A particle in a polyiamond of 43 triangles

·· ·· ▼A ▲B ▼C ▲D ▼E ·· ·· ·· ·· ··
·· ▼F ▲G ▼H ▲I ▼J ▲K ▼L ▲M ·· ▲N ▼O
·· ·· ▼P ▲Q ▼R ▲S ▼T ▲U ▼V ▲W ▼X ··
▲Y ▼Z ▲a ▼b ▲c ▼d ▲e ▼f ▲g ▼h ▲i ▼j
·· ·· ·· ▲k ▼l ▲m ▼n ·· ▼o ▲p ·· ··
·· ·· ·· ·· ·· ·· ·· ·· ·· ▼q ·· ··

These equilateral triangles of side 1 are joined along their common edges. Bound the lowest eigenvalue λ₁ of the continuum −∇² with hard walls. Where is the particle?

Bounds are rounded outwards (lower ones down, upper ones up), and the tabulated levels μ are rounded down. Gaps come from the printed bounds.

The area is 43√3/4, so Faber–Krahn gives λ₁ ≥ 0.9757. Along the three lattice directions, chord lengths ℓ are at most (6, 6, 4) in f and g; (6, 5, 4) in T, U, d and e; (5, 5, 4) in R and S. Each chord costs at least π²/ℓ², |∇ψ|² is 2/3 of the three squared derivatives' sum, and no triangle, listed or not, has a smaller Σ1/ℓ² than the first, so λ₁ ≥ (2π²/3)(1/36 + 1/36 + 1/16) ≥ 0.7767.

Crouzeix–Raviart functions are linear on each triangle and match only at edge midpoints. Their lowest level μ obeys μu = 16u − 4s, where s sums u over the other edges of an edge's two triangles. By Collatz–Wielandt, the largest s/u for any positive u on the 50 inner edges bounds μ from below:

edge | u | s | s/u ≤
AB | 17 | 22 + 38 = 60 | 3.530
BC | 22 | 17 + 38 + 25 = 80 | 3.637
BH | 38 | 17 + 22 + 39 + 61 = 139 | 3.658
CD | 25 | 22 + 21 + 49 = 92 | 3.680
DE | 21 | 25 + 49 = 74 | 3.524
DJ | 49 | 25 + 21 + 69 + 65 = 180 | 3.674
FG | 18 | 39 + 27 = 66 | 3.667
GH | 39 | 38 + 18 + 27 + 61 = 144 | 3.693
GP | 27 | 18 + 39 + 42 = 99 | 3.667
HI | 61 | 38 + 39 + 69 + 79 = 225 | 3.689
IJ | 69 | 49 + 61 + 79 + 65 = 254 | 3.682
IR | 79 | 61 + 69 + 72 + 90 = 292 | 3.697
JK | 65 | 49 + 69 + 45 + 77 = 240 | 3.693
KL | 45 | 65 + 77 + 22 = 164 | 3.645
KT | 77 | 65 + 45 + 92 + 82 = 284 | 3.689
LM | 22 | 45 + 34 = 79 | 3.591
MV | 34 | 22 + 62 + 41 = 125 | 3.677
NO | 2 | 7 | 3.500
NX | 7 | 2 + 22 = 24 | 3.429
PQ | 42 | 27 + 72 + 55 = 154 | 3.667
QR | 72 | 79 + 42 + 55 + 90 = 266 | 3.695
Qb | 55 | 42 + 72 + 33 + 56 = 203 | 3.691
RS | 90 | 79 + 72 + 92 + 89 = 332 | 3.689
ST | 92 | 77 + 90 + 89 + 82 = 338 | 3.674
Sd | 89 | 90 + 92 + 72 + 73 = 327 | 3.675
TU | 82 | 77 + 92 + 62 + 72 = 303 | 3.696
UV | 62 | 34 + 82 + 72 + 41 = 229 | 3.694
Uf | 72 | 82 + 62 + 66 + 56 = 266 | 3.695
VW | 41 | 34 + 62 + 22 + 33 = 151 | 3.683
WX | 22 | 7 + 41 + 33 = 81 | 3.682
Wh | 33 | 41 + 22 + 38 + 21 = 122 | 3.697
YZ | 3 | 10 | 3.334
Za | 10 | 3 + 33 = 36 | 3.600
ab | 33 | 55 + 10 + 56 = 121 | 3.667
bc | 56 | 55 + 33 + 72 + 46 = 206 | 3.679
cd | 72 | 89 + 56 + 46 + 73 = 264 | 3.667
cl | 46 | 56 + 72 + 19 + 23 = 170 | 3.696
de | 73 | 89 + 72 + 66 + 43 = 270 | 3.699
ef | 66 | 72 + 73 + 43 + 56 = 244 | 3.697
en | 43 | 73 + 66 + 18 = 157 | 3.652
fg | 56 | 72 + 66 + 38 + 28 = 204 | 3.643
gh | 38 | 33 + 56 + 28 + 21 = 138 | 3.632
go | 28 | 56 + 38 + 9 = 103 | 3.679
hi | 21 | 33 + 38 + 6 = 77 | 3.667
ij | 6 | 21 | 3.500
kl | 19 | 46 + 23 = 69 | 3.632
lm | 23 | 46 + 19 + 18 = 83 | 3.609
mn | 18 | 43 + 23 = 66 | 3.667
op | 9 | 28 + 3 = 31 | 3.445
pq | 3 | 9 | 3.000

So μ ≥ 16 − 4×270/73 = 88/73, from de. Liu's bound 1/λ₁ ≤ 1/μ + (0.1893h)² allows for what such functions miss on triangles of side h. With h = 1 it gives λ₁ ≥ 1.155. From above, take a continuous piecewise linear ψ with these values on the lattice with h = 1/2, where dots lie on the wall:

         ·   ·   ·   ·   ·   ·   ·
           ·   2   4   4   2   ·
     ·   ·   ·   6   9   8   ·   ·   ·       ·   ·   ·
       ·   2   7  12  14  12   8   5   ·   ·   0   ·
         ·   5  12  17  18  16  12   7   ·   0   ·
           ·   8  15  20  20  17  12   6   2   ·
     ·   ·   ·  10  16  19  18  14   9   4   ·   ·   ·
   ·   0   1   4   9  14  15  11   8   5   2   0   ·
 ·   ·   ·   ·   ·   7  10   7   ·   2   ·   ·   ·
               ·   2   4   4   ·   ·   0   ·
             ·   ·   ·   ·   ·       ·   0   ·
                                       ·   ·
                                         ·

With Σψ² = 5945 and Σψψ′ = 16029 over neighbouring pairs, λ₁ ≤ 32(17835 − 16029)/(17835 + 16029) ≤ 1.707. On finer meshes, the same two methods give:

h | edges | μ | lower | upper | gap/upper | time
1/2 | 229 | 1.4279 | 1.409 | 1.696 | 17% | 20 ms
1/4 | 974 | 1.494 | 1.489 | 1.602 | 7.1% | 30 ms
1/8 | 4012 | 1.523 | 1.521 | 1.568 | 3.0% | 80 ms
1/16 | 16280 | 1.535 | 1.534 | 1.555 | 1.4% | 0.7 s (also bounding λ₂ to λ₅)

Given λ₂ ≥ 3.21 from the last mesh, Lehmann–Goerisch with 4029 quartic functions narrows this to 1.544366 ≤ λ₁ ≤ 1.544455.

From the largest down, the probabilities in the best trial state, and in brackets those of the Crouzeix–Raviart eigenvector at h = 1 (both uncertified), are S 12.0% (10.3%), T 10.2% (8.9%), R 9.5% (8.3%), d 8.4% (7.7%), U 7.0% (6.6%), I 6.9% (6.2%), K 5.3% (5.0%), J 4.6% (4.7%), f 4.6% (5.2%), e 4.5% (4.8%), Q 4.3% (4.2%), c 3.9% (4.3%) and the other 31 together 18.8% (23.8%).